Diffusion coefficient of an exclusion process whose hops depend on four neighbours

Each site of an infinite chain is empty (0) or holds a particle (1). Strings of adjacent sites change at these rates:
001000 ⇌ 000100: 1 both ways
001001 ⇌ 000101: 1 both ways
001010 ⇌ 000110: 1 both ways
001011 ⇌ 000111: 1 both ways
011000 ⇌ 010100: 1 both ways
011001 ⇌ 010101: 1 both ways
011010 ⇌ 010110: 1 both ways
011011 ⇌ 010111: 5 both ways
101000 ⇌ 100100: 1 both ways
101001 ⇌ 100101: 1 both ways
101010 ⇌ 100110: 1 both ways
101011 ⇌ 100111: 1 both ways
111000 ⇌ 110100: 1 both ways
111001 ⇌ 110101: 1 both ways
111010 ⇌ 110110: 5 both ways
111011 ⇌ 110111: 1 both ways
In equilibrium the sites are independent, and 0, 1 have probabilities 1/2, 1/2. Particles are conserved, so there is no gap: if nothing else is conserved, hydrodynamics predicts that a wave of small wave number k relaxes at the rate Dk². Bound the Green–Kubo coefficient D.

Bounds are rounded outwards (lower ones down, upper ones up). Percentages come from the printed bounds, and the one after “at least” is rounded down.

The density is 1/2, and the particle number's variance per site is χ = 1/4. By the Varadhan–Spohn formula, Dχ is the infimum of ΣPc(d + δG)². The sum is over the forward moves, of probability P, rate c and particle displacement d, and δG is the change in any weighted count G of local patterns. G = 0 gives Dχ ≤ (1/64) + (1/64) + (1/64) + (1/64) + (1/64) + (1/64) + (1/64) + (1/64)(5) + (1/64) + (1/64) + (1/64) + (1/64) + (1/64) + (1/64) + (1/64)(5) + (1/64) = 3/8, so D ≤ 3/2.

Upper bounds. Let N count a pattern, with * for any site. Scaling one count optimally removes b²/A, where b = ΣPc·d·δG and A = ΣPc·δG². For G = N(1*11) − N(11*1), the flux Pc splits by (d, δG) as (1, −1): 9/128, (1, 0): 23/128, (1, 1): 15/128, (1, 2): 1/128. The distinct gains from a pattern of up to 5 sites that contains no 0, alone or less its mirror image:
G | b | A | D ≤
N(1*11) | 1/32 | 5/32 | 1.475
N(1*111) | 1/64 | 9/64 | 1.494
N(1*11) − N(11*1) | 1/16 | 7/32 | 1.429
N(1*111) − N(111*1) | 1/32 | 15/128 | 1.467
Together, N(1*11) − N(11*1) and N(1**11) − N(11**1) have A = [[14,−3], [−3,11]]/64 and b = (1/16, 0). The weights −A⁻¹b = (−44/145, −12/145) remove b·A⁻¹b, and give D ≤ 1.425.

Lower bounds. Take other reversible rates a, of either sign, on the same moves, such that forward minus backward rates in a window equal h(window less its last site) − h(window less its first). Then ΣPa·δG = 0 for every G, and Cauchy–Schwarz gives Dχ ≥ (ΣPad)²/Σ(Pa²/c).
With each rule padded to 6 sites, take a = 10 for 001000→000100, 9 for 001001→000101, 11 for 001010→000110, 12 for 001011→000111, 11 for 011000→010100, 10 for 011001→010101, 14 for 011010→010110, 15 for 011011→010111, 9 for 101000→100100, 8 for 101001→100101, 10 for 101010→100110, 11 for 101011→100111, 12 for 111000→110100, 11 for 111001→110101, 15 for 111010→110110, 16 for 111011→110111. Then h = 10[**1**] − [**1*1] + [**11*] + 2[**111] + [*1**1] − 2[*1*1*] − 2[*1*11] + [*11**] + 2[*111*] + [1**1*] − [1*1**] − 2[11*1*] + 2[111**], where brackets test a pattern. So Dχ ≥ (23/8)²/(115/4), and D ≥ 23/20.

Optimizing over all patterns, or all such rates, within a window:
sites | independent choices of a | D ≥ | D ≤ | seconds
2 | – | – | 1.500 | <0.01
3 | – | – | 1.500 | <0.01
4 | – | – | 1.429 | <0.01
5 | – | – | 1.424 | 0.01
6 | 4 | 1.150 | 1.308 | 0.03
7 | – | – | 1.305 | 0.2
8 | 10 | 1.155 | 1.304 | 0.6
10 | 32 | 1.217 | – | 1

So 1.217 ≤ D ≤ 1.304, a width of 6.7% of the upper bound. The uncorrelated estimate G = 0 is too high by at least 15%. With the same rates at other densities (a on 8 sites, G on 7):
density | bound from G = 0 | D ≥ | D ≤
1/10 | 1.008 | 1.002 | 1.004
1/4 | 1.094 | 1.030 | 1.053
3/4 | 1.844 | 1.317 | 1.603
9/10 | 1.584 | 1.324 | 1.496